Six protons and six neutrons in the 0h11/2 shell with an attraction in J = 10 pairs alone: bounds on the lowest I = 1, T = 0 level

Six protons and six neutrons occupy one j = 11/2 orbit, a finite basis of 24 states. In MeV,
H = −n₁₀,
where n_J counts the pairs of angular momentum J = 0, …, 11 (isospin 1 for even J, 0 for odd). The lowest level thus has as many J = 10 pairs as its quantum numbers permit. Bound E, the lowest of the 134 levels with total spin I = 1 and isospin T = 0.

After allowing for any numerical error, bounds are rounded outwards (lower ones down, upper ones up), and the certificate's collected terms down. Gaps and percentages come from the printed numbers.

⟨H⟩ depends only on the mean n_J ≥ 0, so minimizing it under any conditions that every state obeys bounds E from below. There are 12·11/2 = 66 pairs, so E ≥ 66·(−1) = −66. Written as a sum over pairs, T² fixes Y = n₀ + n₂ + n₄ + n₆ + n₈ + n₁₀ at T(T + 1)/2 + 3·12·10/8 = 45. Likewise I² fixes X = 2 n₁ + 6 n₂ + 12 n₃ + 20 n₄ + 30 n₅ + 42 n₆ + 56 n₇ + 72 n₈ + 90 n₉ + 110 n₁₀ + 132 n₁₁ at I(I + 1) + 12·10·j(j + 1) = 2 + 4290 = 4292. These sum rules give −38.64, at n₀ = 70/11, n₁ = 21 and n₁₀ = 425/11.

The square of the rank-k multipole operator (k = 2, …, 11) can't be negative. Recoupled into pairs, it is G_k = 12 + 2 Σ R_k(J) n_J ≥ 0, with R_k(J) = −12(−1)^J{11/2 11/2 J; 11/2 11/2 k} (a 6j symbol). The isovector one (k ≥ 1) is G′_k = 36 + 2 (Σ_(J even) − 3 Σ_(J odd)) R_k(J) n_J ≥ 0. The SO(5) quasi-spin Casimir gives n₀ = [(12 − v)(18 − v)/4 + t(t + 1)]/12 at seniority v and reduced isospin t. State counting allows (v, t) = (6, 1), (8, 2), (8, 0), (10, 1) and (12, 0), with n₀ = 5/3, 4/3, 5/6, 1/2 and 0, so n₀ ≤ 5/3.

Of these 22 inequalities the minimum violates nine. Each step imposes the violated one that raises the bound most. Only the closest runners-up are named, and bounds come from the unrounded minima.
1. G₃ = 12 − (6006 n₀ + 4998 n₁ + 3198 n₂ + 1006 n₃ − 1058 n₄ − 2450 n₅ − 2730 n₆ − 1722 n₇ + 294 n₈ + 2358 n₉ + 2574 n₁₀ − 2178 n₁₁)/3003 is −68.8 there. Imposing G₃ ≥ 0 gives E ≥ −31.82, at n₃ ≈ 5.65, n₄ ≈ 13.18, n₅ ≈ 15.35 and n₁₀ ≈ 31.82. In its place, G′₁₁ (which was −83) would give −33.94, G′₂ (which was −71) would give −35.88 and G₅ (which was −51) would give −36.50.
2. G₄ = 12 + (6006 n₀ + 4326 n₁ + 1614 n₂ − 1058 n₃ − 2593 n₄ − 2345 n₅ − 525 n₆ + 1659 n₇ + 2373 n₈ + 333 n₉ − 2871 n₁₀ + 1089 n₁₁)/3003 is −43.8 there. Imposing G₄ ≥ 0 gives E ≥ −25.96, at n₁ ≈ 8.80, n₅ ≈ 2.45, n₆ ≈ 19.04, n₇ ≈ 9.74 and n₁₀ ≈ 25.96. In its place, G′₃ (which was −19) would give −31.02, G′₁₀ (which was −22) would give −31.23 and G₇ (which was −4.9) would give −31.48.
3. G₅ = 12 − (14586 n₀ + 8466 n₁ − 102 n₂ − 5950 n₃ − 5695 n₄ − 307 n₅ + 4953 n₆ + 4269 n₇ − 2445 n₈ − 5625 n₉ + 4851 n₁₀ − 1089 n₁₁)/7293 is −34.0 there. Imposing G₅ ≥ 0 gives E ≥ −22.13, at n₂ ≈ 4.66, n₃ ≈ 3.12, n₄ ≈ 10.00, n₇ ≈ 17.88, n₈ ≈ 8.23 and n₁₀ ≈ 22.12. In its place, G′₉ (which was −11) would give −25.79.
4. G₆ = 12 + (4862 n₀ + 2006 n₁ − 1258 n₂ − 2210 n₃ − 425 n₄ + 1651 n₅ + 1203 n₆ − 1209 n₇ − 1335 n₈ + 1885 n₉ − 803 n₁₀ + 121 n₁₁)/2431 is −15.7 there. Imposing G₆ ≥ 0 gives E ≥ −21.22, at n₀ ≈ 2.89, n₃ ≈ 3.44, n₄ ≈ 6.70, n₅ ≈ 8.55, n₇ ≈ 9.01, n₈ ≈ 14.19 and n₁₀ ≈ 21.22. In its place, G′₈ (which was −8.7) would give −21.97.
5. G₇ = 12 − (461890 n₀ + 100130 n₁ − 204782 n₂ − 132430 n₃ + 127585 n₄ + 135185 n₅ − 114855 n₆ − 107031 n₇ + 182055 n₈ − 102985 n₉ + 27775 n₁₀ − 3025 n₁₁)/230945 is −10.1 there. Imposing G₇ ≥ 0 gives E ≥ −21.00, at n₁ ≈ 2.893, n₃ ≈ 7.458, n₅ ≈ 8.080, n₆ ≈ 7.755, n₇ ≈ 2.409, n₈ ≈ 16.254, n₉ ≈ 0.1608 and n₁₀ ≈ 20.991. In its place, G′₃ (which was −20) would give −21.22.
6. G₈ = 12 + (92378 n₀ − 646 n₁ − 47158 n₂ + 4522 n₃ + 36499 n₄ − 15485 n₅ − 25365 n₆ + 36411 n₇ − 22287 n₈ + 7681 n₉ − 1463 n₁₀ + 121 n₁₁)/46189 is −0.860 there. Imposing G₈ ≥ 0 gives E ≥ −20.98, at n₀ ≈ 0.2581, n₁ ≈ 2.521, n₃ ≈ 7.633, n₅ ≈ 8.005, n₆ ≈ 7.671, n₇ ≈ 2.614, n₈ ≈ 16.094, n₉ ≈ 0.2277 and n₁₀ ≈ 20.976. In its place, G′₂ (which was −20) would give −20.99.
7. G′₂ = 36 + (10010 n₀ − 27510 n₁ + 7562 n₂ − 15990 n₃ + 2690 n₄ + 210 n₅ − 2590 n₆ + 13314 n₇ − 5110 n₈ + 12090 n₉ − 550 n₁₀ − 18150 n₁₁)/5005 is −16.6 there. Imposing G′₂ ≥ 0 gives E ≥ −20.96, at n₀ ≈ 0.48567, n₁ ≈ 1.5748, n₂ ≈ 1.6649, n₃ ≈ 6.2649, n₅ ≈ 9.2468, n₆ ≈ 6.1969, n₇ ≈ 3.5779, n₈ ≈ 15.6931, n₉ ≈ 0.33559 and n₁₀ ≈ 20.9595. In its place, G₂ (which was −0.056) would give −20.98.
8. G₂ = 12 + (10010 n₀ + 9170 n₁ + 7562 n₂ + 5330 n₃ + 2690 n₄ − 70 n₅ − 2590 n₆ − 4438 n₇ − 5110 n₈ − 4030 n₉ − 550 n₁₀ + 6050 n₁₁)/5005 is −0.061 there. Imposing G₂ ≥ 0 gives E ≥ −20.96, at n₀ ≈ 0.491, n₁ ≈ 1.57, n₂ ≈ 1.68, n₃ ≈ 6.27, n₅ ≈ 9.25, n₆ ≈ 6.19, n₇ ≈ 3.57, n₈ ≈ 15.68, n₉ ≈ 0.328, n₁₀ ≈ 20.96 and n₁₁ ≈ 0.0146.
Now all 22 hold. For a certificate, subtract the conditions with rounded multipliers, collect terms, and give all 66 pairs the lowest coefficient:
H ≥ H − 0.2179 G₃ − 0.31386 G₄ − 0.26371 G₅ − 0.15427 G₆ − 0.06352 G₇ − 0.013452 G₈ − 0.0010159 G′₂ − 0.020492 G₂ + 0.0075911 (Y − 45) + 0.0032768 (X − 4292)
≥ −27.0087 + 0.0916 n₀ + 0.0916 n₁ + 0.0916 n₂ + 0.0916 n₃ + 0.1013 n₄ + 0.0916 n₅ + 0.0916 n₆ + 0.0916 n₇ + 0.0916 n₈ + 0.0916 n₉ + 0.0916 n₁₀ + 0.0916 n₁₁
≥ −27.0087 + 66·0.0916 ≥ −20.97. The unrounded certificate, which isn't printed, proves the stronger −20.96.
Leaving out one group at a time, the linear program falls to −29.01 without the even-rank G_k, to −27.85 without the odd-rank G_k and to −20.98 without the G′_k, and can spare seniority.

Trial states in this sector bound E from above. One of greatest G₂, with n_J ≈ 0.99, 1.68, 5.26, 2.44, 7.40, 2.81, 8.55, 3.27, 8.30, 3.95, 14.50, 6.85, gives E ≤ −14.50. The best I = 1, T = 0 vector in 37,582 determinants (46 s), with n_J ≈ 0.63, 1.24, 3.09, 2.85, 5.79, 4.72, 8.03, 5.10, 11.25, 4.09, 16.20, 3.00, gives E ≤ −16.20. The best vector's excess of 4.77 MeV over −20.97 comes from the certificate's terms (multiplier times value in the unrounded state), led by 0.26371·4.54 for G₅ (25%), 0.31386·3.38 for G₄ (22%), 0.2179·4.51 for G₃ (21%), 0.15427·5.52 for G₆ (18%) and 0.06352·6.02 for G₇ (8%).

For O of the form a†a†a† (T1) or a†a†a (T2), the three-body terms of O†O + OO† ≥ 0 cancel, which leaves 61 matrix conditions on the n_J, of size ≤ 12. Step 8 violates 42, above all T2 at rank 5/2 and isospin 1/2. That one implies 28 n₀ − 8 n₁ − 26 n₂ + 20 n₃ + 82 n₄ + 2 n₅ − 18 n₆ + 16 n₇ + 2 n₈ + 24 n₉ − 19 n₁₀ + 13 n₁₁ ≥ 0, where step 8 has −312, and this cut alone gives −20.85. With all 61, a minimum (uncertified) has n_J ≈ 0.27, 2.21, 1.50, 4.68, 3.97, 5.18, 7.75, 4.84, 12.67, 3.18, 18.84, 0.91.
conditions | E ≥ | gap | time
sum rules | −38.64 | 1194% | <1 ms
linear program | −20.96 | 253% | 6 ms
+ T1 | −19.50 | 176% | 40 ms
+ T2 | −18.85 | 141% | 0.1 s
Gaps to the upper bound are shares of the 1.88 MeV of binding below −14.32, the mean energy of all T = 0 states. So −18.85 ≤ E ≤ −16.20 MeV, with the lower bound from the T2 row, whose own certificate isn't printed.

Nearby spins have these numbers of levels, two lower bounds and upper bound.
I | levels | linear program | + T1, T2 | E ≤
0 | 79 | −20.96 | −18.84 | −16.62
1 | 134 | −20.96 | −18.85 | −16.20
2 | 277 | −20.98 | −18.86 | −16.72
3 | 327 | −21.00 | −18.88 | −16.69
4 | 451 | −21.02 | −18.90 | −17.06
5 | 473 | −21.05 | −18.92 | −17.04
6 | 576 | −21.09 | −18.95 | −18.12
7 | 571 | −21.14 | −18.99 | −16.93
A further trial vector, of unrestricted spin, puts the lowest T = 0 level at or below −21.10. Run on all 36 possible spins, listed or not, the linear program leaves 7 ≤ I ≤ 36 for it, the least bound among the rest being −21.09 at I = 6. Adding T1 and T2 leaves I = 33, 34 or 36, the least bound among the rest being −21.07 at I = 32.